Weighted clusters for the SU(3) Heisenberg model on the bond-decorated NbO net

SU(3) spins, each with three colours, sit on the infinite NbO net with an extra site on every bond. Its 3D cell has nine sites (A1 to A3, B1 to B6), and B6(0,0,1) is B6 shifted by (0,0,1) cells. Each cell's twelve bonds are equivalent, with J = 1: A1–B1, A1–B2, A1–B3, A1–B6(0,0,1), A2–B1, A2–B3(1,1,0), A2–B4, A2–B5(0,1,1), A3–B2(1,0,0), A3–B4, A3–B5, A3–B6.
H = Σ J Pᵢⱼ counts each bond once. Pᵢⱼ swaps two sites' colours. Bound the ground-state energy per site, e.

Bounds are rounded outwards (lower ones down, upper ones up). Gaps and percentages come from the printed numbers.

Let p be the mean of ⟨P⟩ over the bonds. Then e = (4/3)p. The contents of Young diagrams with at most three rows show 4p ≥ −2 on a four-arm star (A1, B1, B2, B3, B6(0,0,1)). Multiplying by 1/3 gives e ≥ −0.6667.

Any state bounds e from above. These repeat a unit along the given cell vectors, perhaps with commuting or disjoint gates on top, so that interval arithmetic can evaluate them on the infinite lattice.
optimized unit | repeated by | e ≤
nine unentangled spins | (1,0,0) (0,1,0) (0,0,1) | 10⁻⁶
one 9-site cluster | (1,0,0) (0,1,0) (0,0,1) | −0.4960
one 9-site cluster joined by three 3-site gates | (1,0,0) (0,1,0) (0,0,1) | −0.5431

For Anderson's cluster bound, spread one cell's total coupling, 12 for p, over the matching terms in a cluster, to make an operator W. Averaged over its symmetry copies, ⟨W⟩ = 9e in the ground state, so e ≥ λ/9 for its lowest eigenvalue λ. The weights can be tuned, and other terms added with weights that cancel over equivalent places, since neither changes that average. These are five of 32 clusters tried with tuned weights, each the best trade-off of bound and simplicity in its size range, except IV, picked as a weaker contrast:
I, A1 with its four neighbours: A1, B1, B2, B3, B6(0,0,1)
II, A1 with its four neighbours and one further site: A1, B1, B3, B2, B6(0,0,1), A2(−1,−1,0)
III, B1 with its two neighbours and six further sites: B1, A1, A2, B3, B3(1,1,0), B2, B4, B6(0,0,1), B5(0,1,1)
IV, A1 with its four neighbours and four further sites: A1, B1, B2, B3, B6(0,0,1), A2, A3(−1,0,0), A3(0,0,1), A2(−1,−1,0)
V, B1 with its two neighbours and eight further sites: B1, A1, A2, B3, B3(1,1,0), A1(1,1,0), A2(−1,−1,0), B2, B4, B6(0,0,1), B5(0,1,1)

The table has certified lower bounds on e, with the number of free weights in brackets. The gap is from a row's best bound to the best trial state's energy, relative to 0.9875, that state's depth below the infinite-temperature energy 4/9.
cluster | sites | bonds | equal weights | tuned weights | added pair terms | added three-site terms | gap | seconds
I | 5 | 4 | −0.6667 | none free | none free | none free | 13% | <0.1
II | 6 | 5 | −0.7772 | −0.6667 (3) | −0.6667 (5) | −0.6667 (9) | 13% | 0.3
III | 9 | 8 | −0.6623 | −0.6564 (2) | −0.6561 (4) | −0.6535 (8) | 11% | 1
IV | 9 | 8 | −0.8981 | −0.6667 (1) | none free | none free | 13% | 0.6
V | 11 | 10 | −0.7729 | −0.6550 (3) | −0.6540 (8) | not run | 11% | 13
On III, tuned weights close 4.9% of the gap from −0.6623, added pair terms 0.25% and added three-site terms 2.2%.

Number the sites of III from 1 to 9. Each row's terms share its weight evenly.
for | terms | equal weight | mean in a ground state of that W | tuned weight
p | 1–2, 1–3 | 3 | −0.207 | 3.55
p | 2–4, 3–5 | 3 | −0.666 | 2.82
p | 2–6, 2–8, 3–7, 3–9 | 6 | −0.557 | 5.63
Equal weights let p be −0.666 on 2–4 but −0.207 on the equivalent 1–2. Tuning gives these two terms the weights 1.4 and 1.8, and both means become −0.492 in a mixture of the tuned W's lowest states. For the Young diagrams [4,3,2], [3,3,3], [5,2,2], [4,4,1], [5,3,1], W's lowest levels are −5.9081, −5.9073, −5.8502, −5.1530, −5.0798, and no other sector goes below the least of them. With these rounded weights, interval Cholesky factorization proves W ≥ −5.9081, so e ≥ −0.6565. The table's −0.6564 comes from a separate certificate, with the weights tuned to seven decimals.

The best lower bound is the table's entry for III with added three-site terms, whose certificate isn't printed. So −0.6535 ≤ e ≤ −0.5431, which is 0.5431 to 0.6535 below the unentangled state's 0. Diagonalizing 9 sites with periods (1,0,0) (0,1,0) (0,0,1) gives an uncertified −0.6667, which the lower bound rules out for the infinite lattice.